Partition function of an Ising antiferromagnet on a 2×6 grid with both diagonals

Spins σ = ±1 on sites a to l have H = −ΣJσσ′ over 26 bonds.
J = −1: bc, bg, bh, cd, ci, de, dj, ef, ek, el, fk, fl, gh, hi, ij, kl
J = −2: ab, ag, ah, bi, ch, cj, di, dk, ej, jk
Bound ln Z at kT = 2.

Bounds are rounded outwards (lower ones down, upper ones up), and the gaps between them come from the printed numbers.

As a trial state, keep only the tree ah, bg, bi, ch, cj, di, dk, ej, el, fk, jk. Correlations multiply along it, with t₁ = tanh(1/2) = 0.4621 and t₂ = tanh(1) = 0.7616, so the other bonds' J⟨σσ⟩ are: ab via hcjkdi, 2t₂⁷; ag via hcjkdib, −2t₁t₂⁷; bc via idkj, t₂⁵; bh via idkjc, −t₂⁶; cd via jk, t₂³; ci via jkd, −t₂⁴; de via kj, t₂³; dj via k, −t₂²; ef via jk, t₁t₂²; ek via j, −t₂²; fl via kje, −t₁²t₂²; gh via bidkjc, t₁t₂⁶; hi via cjkd, t₂⁵; ij via dk, t₂³; kl via je, t₁t₂². Gibbs–Bogoliubov adds (−2t₂² + 2t₁t₂² + 3t₂³ − t₁²t₂² − t₂⁴ + 2t₂⁵ − t₂⁶ + t₁t₂⁶ + 2t₂⁷ − 2t₁t₂⁷)/T to 12 ln 2 + 8 ln cosh(1) + 3 ln cosh(1/2), so ln Z ≥ 12.552. Retuning the tree's correlations gives 13.055, with bg moving most, to −0.13.

If a random tree contains each bond with probability ρ, then H is the mean of tree models with couplings J/ρ, and convexity bounds ln Z from above. With the three trees
ab, ag, ah, ci, cj, dk, ef, ej, hi, jk, kl
ag, bc, bg, cd, ch, di, dj, ej, ek, el, fl
ah, bh, bi, ch, de, di, el, fk, gh, ij, jk
equally likely, ln Z ≤ 12 ln 2 + (4/3) ln cosh(3) + 9 ln cosh(3/2) + (2/3) ln cosh(3/4) ≤ 19.269. Weighting all spanning trees by Π|J| makes ρ = |J| times the effective resistance: it runs from about 0.24 on dj to 3/5 on ag. The unrounded values give 19.196.

Any n sites can hold Σρ ≤ n − 1, and within that limit the best ρ evens out |J|/ρ. Taking the densest part each time, and then contracting it, gives the bonds among a, b, c, d, e, g, h, i, j, k, with Σ|J| = 31 for nine tree bonds; then ef, el, fk, fl, kl, with Σ|J| = 5 for two tree bonds. So ln Z ≤ 12 ln 2 + 9 ln cosh(31/18) + 2 ln cosh(5/4) ≤ 19.134, whatever the signs.

Splitting Z by the relative signs of some spins merges them into one, which feels the sum of their fields. Each line bounds one branch's ln Z with its own best ρ, after any constant ΣJσσ′/T among the merged spins.
b = i: field −2a − 2c − 2d − g − 2h − j; −1 + 11 ln 2 + 8 ln cosh(29/16) + 2 ln cosh(5/4) ≤ 17.062
b = −i: field −2a + 2d − g + j; 1 + 11 ln 2 + 8 ln cosh(25/16) + 2 ln cosh(5/4) ≤ 17.195
b = i = a: field −2c − 2d − 3g − 4h − j; −2 + 10 ln 2 + 3 ln cosh(2) + 4 ln cosh(15/8) + 2 ln cosh(5/4) ≤ 14.9984
b = i = −a: field −2c − 2d + g − j; 10 ln 2 + 5 ln cosh(17/10) + 2 ln cosh(5/4) + 2 ln cosh(1) ≤ 14.2690
b = −i = a: field 2d − 3g − 2h + j; 10 ln 2 + 7 ln cosh(23/14) + 2 ln cosh(5/4) ≤ 15.1081
b = −i = −a: field 2d + g + 2h + j; 2 + 10 ln 2 + 6 ln cosh(19/12) + 2 ln cosh(5/4) + ln cosh(1) ≤ 16.2256
b = i = a = d: field −3c − e − 3g − 4h − 2j − 2k; −3 + 9 ln 2 + 2 ln cosh(9/4) + 4 ln cosh(2) + 2 ln cosh(5/4) ≤ 12.945622
b = i = a = −d: field −c + e − 3g − 4h + 2k; −1 + 9 ln 2 + 2 ln cosh(2) + 4 ln cosh(13/8) + 2 ln cosh(5/4) ≤ 13.039392
b = i = −a = d: field −3c − e + g − 2j − 2k; −1 + 9 ln 2 + 4 ln cosh(15/8) + 2 ln cosh(5/4) + 2 ln cosh(1) ≤ 12.197765
b = i = −a = −d: field −c + e + g + 2k; 1 + 9 ln 2 + 4 ln cosh(11/8) + 2 ln cosh(5/4) + 2 ln cosh(1) ≤ 12.352654
b = −i = a = d: field −c − e − 3g − 2h − 2k; 1 + 9 ln 2 + 6 ln cosh(19/12) + 2 ln cosh(5/4) ≤ 14.098607
b = −i = a = −d: field c + e − 3g − 2h + 2j + 2k; −1 + 9 ln 2 + 6 ln cosh(7/4) + 2 ln cosh(5/4) ≤ 13.029430
b = −i = −a = d: field −c − e + g + 2h − 2k; 3 + 9 ln 2 + 5 ln cosh(3/2) + 2 ln cosh(5/4) + ln cosh(1) ≤ 15.220792
b = −i = −a = −d: field c + e + g + 2h + 2j + 2k; 1 + 9 ln 2 + 5 ln cosh(17/10) + 2 ln cosh(5/4) + ln cosh(1) ≤ 14.141998
The table sums Z over these branches and those of further splits, giving each its own retuned tree for the lower bound. The spins are picked greedily for the upper bound, in an untimed search. Gaps are relative to ln Z − 12 ln 2, which by enumeration is 5.043.
spins merged | ln Z ≥ | ln Z ≤ | gap | time
bi | 13.098 | 17.824 | 94% | 0.1 s
bia | 13.190 | 16.792 | 71% | 0.2 s
biad | 13.218 | 15.962 | 54% | 0.4 s
biadk | 13.245 | 15.074 | 36% | 0.6 s
biadkh | 13.277 | 14.409 | 22% | 0.9 s
biadkhf | 13.340 | 13.967 | 12% | 2 s
biadkhfj | 13.354 | 13.405 | 1.0% | 1 s

Of 20 rings of 3 bonds, all are frustrated; of 31 rings of 4 bonds, none is frustrated. Enumeration gives the levels −22 (×4), −20 (×8), −18 (×2), −16 (×20), … and ln Z = 13.361. Bethe's choice ρ = 1 gives 14.577, which the bounds already show to be too high. At other temperatures, without branching, ln Z is bounded as follows.
T | tree ≥ | exact | reweighted ≤
8 | 8.59 | 8.69 | 9.23
4 | 9.39 | 9.68 | 11.68
1 | 23.60 | 23.65 | 36.72
1/2 | 45.42 | 45.42 | 72.70